Dicke model of 5 + 20 qubits with a diamagnetic term and a direct dipole coupling

Qubits with Pauli matrices X, Y, Z form groups of N = 5 and 20, and Σₛ sums over group s. They couple to an untruncated mode through q = a + a† and yₛ = ΣₛXᵢ/√Nₛ. In units of a's quantum,
H = a†a + 0.125Σ₁Zᵢ + 2Σ₂Zᵢ + 0.25q² + 0.2qy₁ + 0.3qy₂ + 0.5y₁y₂.
Enclose the ground energy E over all spin sectors, and ⟨q²⟩.

Bounds are rounded outwards (lower ones down, upper ones up), and product states' energies are rounded up. Gaps come from the printed numbers.

With |A|² = A†A, a†a = |a − a†|²/4 + q²/4 − 1/2, so the commuting coordinates x = (q, y₁, y₂) have the potential xᵀKx/4, with K = [2, 0.4, 0.6; 0.4, 0, 1; 0.6, 1, 0]. The qubits' splittings are Δ = 0.25, 4. If each group were an oscillator (Holstein–Primakoff), the squared frequencies would be the eigenvalues of diag(1, 0.25, 4)(K + diag(0, 0.25, 4)), so z³ − 18.0625z² + 30.645z + 0.25 = 0 and z ≈ −0.00812, 1.90, 16.2. A negative root means that ⟨X⟩ = 0 is unstable at large N, so there is no estimate. A product state with ⟨X⟩ = 0.465, −0.054, and each mode in its best Gaussian state, gives E ≤ −40.4225. Ritz's method on 2976 permutation-symmetric states about ⟨X⟩ = 0 gives E ≤ −40.5191, a gain of C ≈ 0.0966.

From below, subtract |A|²/4 for one operator A on each mode and each qubit, as if the ground state were a Gaussian in x.
For a: A = (a − a†) + 1.394q + 0.195y₁ + 0.11y₂. Its commutator leaves (1.394 − 1)/2 = 0.197.
For a qubit of group 1: A = −icY + 0.582(X − y₁/√5) + (0.088q + 0.269y₁ + 0.107y₂)/√5. Its own X has the weight 0.582 + (0.269 − 0.582)/5 = 0.5194, so c = 0.25/0.5194 ≈ 0.48132 makes the commutator supply 0.125Z. In the sum over the group, Σ(X − y/√N)² = N − y² and its cross terms cancel, so the group costs 5(c² + 0.582²)/4 ≤ 0.713.
For a qubit of group 2: A = −icY + 2.003(X − y₂/√20) + (0.219q + 0.476y₁ + 1.997y₂)/√20. Its own X has the weight 2.003 + (1.997 − 2.003)/20 = 2.0027, so c = 4/2.0027 ≈ 1.997304, and the cost is 20(c² + 2.003²)/4 ≤ 40.0062.
Let W's rows be the linear forms in x that end each A. What is left of K is
K + diag(0, 0.582², 2.003²) − WᵀW = [0.001059, 0.000254, −0.000099; 0.000254, 0.001762, −0.000805; −0.000099, −0.000805, 0.000451].
That is positive semidefinite, with the nonzero pivots 0.0011, 0.0017, 8.3e-5, so E ≥ 0.197 − 0.713 − 40.0062 = −40.5222.

With more digits, and with parts of W left out:
restriction | lower bound | gap/C | time
no x in the mode's A (adiabatic) | −41.203 | 7.1 | 20 ms
W diagonal | −41.266 | 7.7 | 10 ms
no q in the qubits' A | −40.556 | 0.38 | 20 ms
no y in the mode's A | −40.617 | 1.0 | 20 ms
no restriction | −40.5209 | 0.019 | 20 ms

Re-optimized squares give H + 0.05q² ≥ −40.4843 and H − 0.05q² ≥ −40.5597. Subtracting E ≤ −40.5191 and dividing shows 0.696 ≤ ⟨q²⟩ ≤ 0.812 in the ground state, where a's vacuum has 1.

With one thing changed, and C taken afresh in each row:
change | product state's ⟨X⟩ | its energy | oscillator estimate | E | gap/C
mode–qubit couplings × 0.25 | 0.124, −0.015 | −40.4179 | unstable | [−40.4967, −40.4956] | 0.014
× 0.5 | 0.244, −0.03 | −40.4181 | unstable | [−40.5013, −40.5001] | 0.015
× 0.75 | 0.359, −0.043 | −40.4193 | unstable | [−40.5092, −40.5078] | 0.016
× 1.5 | 0.647, −0.066 | −40.4411 | unstable | [−40.5583, −40.5548] | 0.031
× 2 | 0.783, −0.062 | −40.4899 | unstable | [−40.6248, −40.6165] | 0.066
each N × 4 | 0.465, −0.054 | −162.3116 | unstable | [−162.4244, −162.4179] | 0.061
each N × 20 | 0.465, −0.054 | −812.386 | unstable | [−812.505, −812.474] | 0.35